Local energies for the four-state quantum Potts model on a triangle with a tail

The bonds ⟨ij⟩ are 1–2, 1–3, 2–3, 3–4. Each site has one of four colours. A bond with equal colours has energy J, and each change of one site's colour has amplitude −h. Enclose the lowest eigenvalue E₀ for
  (a) J = −4 on 3–4 and −1 elsewhere; h = 2 on site 3, 3 on site 4 and 1 elsewhere
  (b) J = 6 on 1–2, 3–4 and −1 elsewhere; h = 1

Bounds are rounded outwards (lower ones down, upper ones up). Percentages come from the rounded numbers as printed.

(a) No off-diagonal element is positive, so by Perron–Frobenius some ground state is nonnegative and has every symmetry. Up to the site permutation (1 2), and renaming the colours, the amplitudes (with their weights) are ψ₁ on AAAA (4), ψ₂ on AAAB (12), ψ₃ on AABA (12), ψ₄ on AABB (12), ψ₅ on AABC (24), ψ₆ on ABAA (24), ψ₇ on ABAB (24), ψ₈ on ABAC (48), ψ₉ on ABCA (48), ψ₁₀ on ABCC (24), ψ₁₁ on ABCD (24). The weight w counts the configurations that share an amplitude. H is symmetric for the squared norm Σ wψ², and ⟨H⟩ = Σ wψ(Hψ)/Σ wψ². On the amplitudes, H acts as
  (Hψ)₁ = −7ψ₁ − 9ψ₂ − 6ψ₃ − 6ψ₆
  (Hψ)₂ = −3ψ₁ − 9ψ₂ − 2ψ₄ − 4ψ₅ − 2ψ₇ − 4ψ₈
  (Hψ)₃ = −2ψ₁ − 5ψ₃ − 3ψ₄ − 6ψ₅ − 2ψ₇ − 4ψ₉
  (Hψ)₄ = −2ψ₂ − 3ψ₃ − 5ψ₄ − 10ψ₅ − 2ψ₆ − 4ψ₁₀
  (Hψ)₅ = −2ψ₂ − 3ψ₃ − 5ψ₄ − 6ψ₅ − 2ψ₈ − 2ψ₉ − 2ψ₁₁
  (Hψ)₆ = −ψ₁ − ψ₄ − 7ψ₆ − 5ψ₇ − 6ψ₈ − 4ψ₉ − 2ψ₁₀
  (Hψ)₇ = −ψ₂ − ψ₃ − 5ψ₆ − ψ₇ − 8ψ₈ − 6ψ₉
  (Hψ)₈ = −ψ₂ − ψ₅ − 3ψ₆ − 4ψ₇ − 7ψ₈ − ψ₉ − 2ψ₁₀ − 3ψ₁₁
  (Hψ)₉ = −ψ₃ − ψ₅ − 2ψ₆ − 3ψ₇ − ψ₈ − 6ψ₉ − 3ψ₁₀ − 4ψ₁₁
  (Hψ)₁₀ = −2ψ₄ − 2ψ₆ − 4ψ₈ − 6ψ₉ − 6ψ₁₀ − 5ψ₁₁
  (Hψ)₁₁ = −2ψ₅ − 6ψ₈ − 8ψ₉ − 5ψ₁₀
The row sums are −28, −24, −22, −26, −22, −26, −22, −22, −21, −25, −21, so E₀ ≥ −28 (Gershgorin).

For any positive ψ, the lowest level is a weighted average of the entry-by-entry ratios Hψ/ψ, as the overlap of ψ with that nonnegative ground state shows. So the least ratio is a lower bound (Barta), while ⟨H⟩ is an upper bound. ψ = (6, 5, 4, 5, 4, 5, 4, 4, 4, 5, 4) gives Hψ = (−141, −113, −95, −117, −95, −116, −94, −94, −89, −110, −89), with ratios −23.5, −22.6, −23.75, −23.4, −23.75, −23.2, −23.5, −23.5, −22.25, −22, −22.25. The least gives E₀ ≥ −95/4 = −23.75, and ⟨H⟩ = (−3384 − 6780 − 4560 − 7020 − 9120 − 13920 − 9024 − 18048 − 17088 − 13200 − 8544)/(144 + 300 + 192 + 300 + 384 + 600 + 384 + 768 + 768 + 600 + 384) = −4612/201 ≤ −22.9452.

ψ = (20, 16, 14, 17, 14, 16, 13, 13, 12, 15, 12) gives Hψ = (−464, −372, −319, −391, −317, −370, −299, −299, −277, −340, −277), with ratios of about −23.2, −23.25, −22.79, −23, −22.64, −23.125, −23, −23, −23.08, −22.67, −23.08. The least gives E₀ ≥ −93/4 = −23.25, and ⟨H⟩ = (−37120 − 71424 − 53592 − 79764 − 106512 − 142080 − 93288 − 186576 − 159552 − 122400 − 79776)/(1600 + 3072 + 2352 + 3468 + 4704 + 6144 + 4056 + 8112 + 6912 + 5400 + 3456) ≤ −22.9743.

Hence −23.25 ≤ E₀ ≤ −22.9743, a gap of 1.7% of the trial energy's depth below the best unsymmetrized configuration (at −7). Numerically (uncertified) E₀ ≈ −22.9766, so the lower bound has over 99% of the slack.

(b) Now
  (Hψ)₁ = 10ψ₁ − 3ψ₂ − 3ψ₃ − 6ψ₆
  (Hψ)₂ = −ψ₁ + 2ψ₂ − ψ₄ − 2ψ₅ − 2ψ₇ − 4ψ₈
  (Hψ)₃ = −ψ₁ + 4ψ₃ − ψ₄ − 2ψ₅ − 2ψ₇ − 4ψ₉
  (Hψ)₄ = −ψ₂ − ψ₃ + 12ψ₄ − 4ψ₅ − 2ψ₆ − 4ψ₁₀
  (Hψ)₅ = −ψ₂ − ψ₃ − 2ψ₄ + 4ψ₅ − 2ψ₈ − 2ψ₉ − 2ψ₁₁
  (Hψ)₆ = −ψ₁ − ψ₄ + 3ψ₆ − 2ψ₇ − 2ψ₈ − 2ψ₉ − 2ψ₁₀
  (Hψ)₇ = −ψ₂ − ψ₃ − 2ψ₆ − ψ₇ − 4ψ₈ − 4ψ₉
  (Hψ)₈ = −ψ₂ − ψ₅ − ψ₆ − 2ψ₇ − 4ψ₈ − ψ₉ − ψ₁₀ − 2ψ₁₁
  (Hψ)₉ = −ψ₃ − ψ₅ − ψ₆ − 2ψ₇ − ψ₈ − 3ψ₉ − ψ₁₀ − 2ψ₁₁
  (Hψ)₁₀ = −2ψ₄ − 2ψ₆ − 2ψ₈ − 2ψ₉ + 4ψ₁₀ − 2ψ₁₁
  (Hψ)₁₁ = −2ψ₅ − 4ψ₈ − 4ψ₉ − 2ψ₁₀
The row sums are −2, −8, −6, 0, −6, −7, −13, −13, −12, −6, −12, so E₀ ≥ −13.

ψ = (3, 4, 3, 2, 3, 4, 6, 6, 5, 3, 5) gives Hψ = (−15, −39, −31, −15, −31, −33, −65, −65, −56, −32, −56), with ratios of about −5, −9.75, −10.33, −7.5, −10.33, −8.25, −10.83, −10.83, −11.2, −10.67, −11.2. The least gives E₀ ≥ −56/5 = −11.2, and ⟨H⟩ = (−180 − 1872 − 1116 − 360 − 2232 − 3168 − 9360 − 18720 − 13440 − 2304 − 6720)/(36 + 192 + 108 + 48 + 216 + 384 + 864 + 1728 + 1200 + 216 + 600) = −2478/233 ≤ −10.6351.

ψ = (6, 11, 9, 5, 9, 10, 18, 18, 16, 9, 16) gives Hψ = (−60, −115, −93, −52, −94, −103, −194, −195, −171, −94, −172), with ratios of about −10, −10.45, −10.33, −10.4, −10.44, −10.3, −10.78, −10.83, −10.69, −10.44, −10.75. The least gives E₀ ≥ −65/6 ≥ −10.8334, and ⟨H⟩ = (−1440 − 15180 − 10044 − 3120 − 20304 − 24720 − 83808 − 168480 − 131328 − 20304 − 66048)/(144 + 1452 + 972 + 300 + 1944 + 2400 + 7776 + 15552 + 12288 + 1944 + 6144) ≤ −10.6995.

Hence −10.8334 ≤ E₀ ≤ −10.6995, a gap of 1.4% of the trial energy's depth below the best unsymmetrized configuration (at −1). Numerically E₀ ≈ −10.7017, so the lower bound has 98% of the slack.